Positive kernels for the spin-½ chain with Ising couplings 2/(r(r + 1)), a transverse field and short-range Ising bonds

Each site n ∈ ℤ has a spin Sₙ of length ½ (ħ = 1), and

H = Σₙ Σᵣ J(r) SˣₙSˣₙ₊ᵣ + Σₙ [−0.25 Sᶻₙ − 1.5 SˣₙSˣₙ₊₁],

with J(r) = 2/(r(r + 1)) for every r ≥ 1. Bound the ground-state energy per site, e, with no cut-off on the range.

Bounds are rounded outwards (lower ones down, upper ones up), and each term of a lower bound, such as the self-energy, is rounded down. Gaps and percentages come from the printed numbers.

For a block of ℓ adjacent spins with total spin T, let Q(ℓ) = (Tˣ)² ≥ 0. Summed over positions, it holds each pair at distance r < ℓ with weight 2(ℓ − r), and each (Sˣₙ)² with weight ℓ. Since J = 1, 1/3, 1/6, 1/10, 1/15, 1/21, … is convex, the numbers a(ℓ) = [J(ℓ − 1) − 2J(ℓ) + J(ℓ + 1)]/2 are positive: a(4) = 1/60, a(5) = 1/140, a(6) = 1/280, a(7) = 1/504, …. Per site, the sum of a(ℓ)Q(ℓ) over ℓ ≥ 4 is ½G(0) (Sˣₙ)² + Σᵣ G(r) SˣₙSˣₙ₊ᵣ, where G equals J for r ≥ 3 and continues inwards along a straight line, G(2) = 7/30, G(1) = 3/10 and G(0) = 11/30. G is called a positive kernel because this operator is nonnegative. Odd blocks have half-integer spin and Q ≥ 1/4, so it is even at least (1/4)[a(5) + a(7) + …] ≥ 0.0026.

Taking that operator out of H leaves J − G = 7/10 at r = 1 and 1/10 at r = 2, the short-range terms, and the self-energy −(11/60) (Sˣₙ)² = −11/240. Apart from that constant, this is the sum of the translates of

K = −(2/5) (Sˣ₁Sˣ₂ + Sˣ₂Sˣ₃) + (1/10) Sˣ₁Sˣ₃ − (1/12) (Sᶻ₁ + Sᶻ₂ + Sᶻ₃),

and so at least K's lowest level per site. The sectors of K begin at −0.20984 for even parity of the number of steps down from all spins up and −0.193 for odd. So e ≥ −0.2099 − 0.0459 + 0.0026 = −0.2532.

A matrix-product state of bond dimension 24, with blocks of over 49 spins bounded piecewise by Cauchy–Schwarz, gives e ≤ −0.165. It has ⟨Q(4)⟩ = 1.19, ⟨Q(5)⟩ = 1.19, ⟨Q(6)⟩ = 1.15, ⟨Q(7)⟩ = 1.19 and ⟨Q(12)⟩ = 1.98. Its Σ a(ℓ)[⟨Q(ℓ)⟩ − min Q(ℓ)] over 4 ≤ ℓ ≤ 49 is 0.0393, which is 45% of the gap from −0.165 down to −0.2532.

Using only blocks with ℓ ≥ 6 gives G(0), …, G(4) ≈ 0.1619, 0.1429, 0.1238, 0.1048, 0.0857, so J − G ≈ 0.8571, 0.2095, 0.0619, 0.0143. Sharing each remaining term unevenly among its copies on five spins gives

K = −0.12 Sˣ₁Sˣ₂ − 0.20145 Sˣ₂Sˣ₃ − 0.20145 Sˣ₃Sˣ₄ − 0.12 Sˣ₄Sˣ₅ + 0.08 Sˣ₁Sˣ₃ + 0.0495 Sˣ₂Sˣ₄ + 0.08 Sˣ₃Sˣ₅ + 0.03095 Sˣ₁Sˣ₄ + 0.03095 Sˣ₂Sˣ₅ + 0.0143 Sˣ₁Sˣ₅ − 0.02 Sᶻ₁ − 0.08 Sᶻ₂ − 0.05 Sᶻ₃ − 0.08 Sᶻ₄ − 0.02 Sᶻ₅.

The sectors of K begin at −0.1700 for even parity and −0.160 for odd. So e ≥ −0.1700 − 0.0203 (self-energy) + 0.0009 (odd blocks) − 0.0001 (rounding of the couplings) = −0.1895.

Below, couplings that fit in a cluster are bounded by minimizing over density matrices with equal left and right marginals. The longer ones are each set to their least value, −0.25 J(r), or absorbed in a kernel that equals J at those distances. It is the straight line, or an optimized one that may hold any squares of weighted sums of 25 adjacent spins and reweight the odd blocks. A gap is the distance to −0.165 as a fraction of |e| ≈ 0.165.

spins | ΣJ beyond the cluster | bond by bond | gap | straight line | gap | optimized | gap | its time
3 | 0.67 | −0.334 | 102% | −0.248 | 50% | −0.203 | 23% | 0.2 s
4 | 0.50 | −0.303 | 84% | −0.200 | 21% | −0.1895 | 15% | 0.2 s
5 | 0.40 | −0.282 | 71% | −0.187 | 13% | −0.182 | 10% | 0.2 s
6 | 0.33 | −0.264 | 60% | −0.181 | 9.7% | −0.179 | 8.5% | 0.3 s
7 | 0.29 | −0.249 | 51% | −0.179 | 8.5% | −0.177 | 7.3% | 1 s

Altogether −0.177 ≤ e ≤ −0.165. The lower bound comes from the table's optimized entry for seven spins, by a separate certificate that is not printed. On seven spins the optimized kernel leaves a gap of 0.012, 7.0 times smaller than the 0.084 from bounding far bonds one by one. The kernels there, and the uncertified means of SˣₙSˣₙ₊ᵣ, are:

r | J | straight-line G | optimized G | mean with the optimized G | in the trial state
0 | – | 0.091 | 0.069 | – | –
1 | 1.0 | 0.083 | 0.050 | 0.087 | 0.085
2 | 0.33 | 0.075 | 0.049 | −0.032 | −0.032
3 | 0.17 | 0.067 | 0.050 | −0.111 | −0.095
4 | 0.10 | 0.060 | 0.048 | −0.111 | −0.082
5 | 0.067 | 0.052 | 0.041 | −0.032 | −0.020
6 | 0.048 | 0.044 | 0.031 | 0.087 | 0.039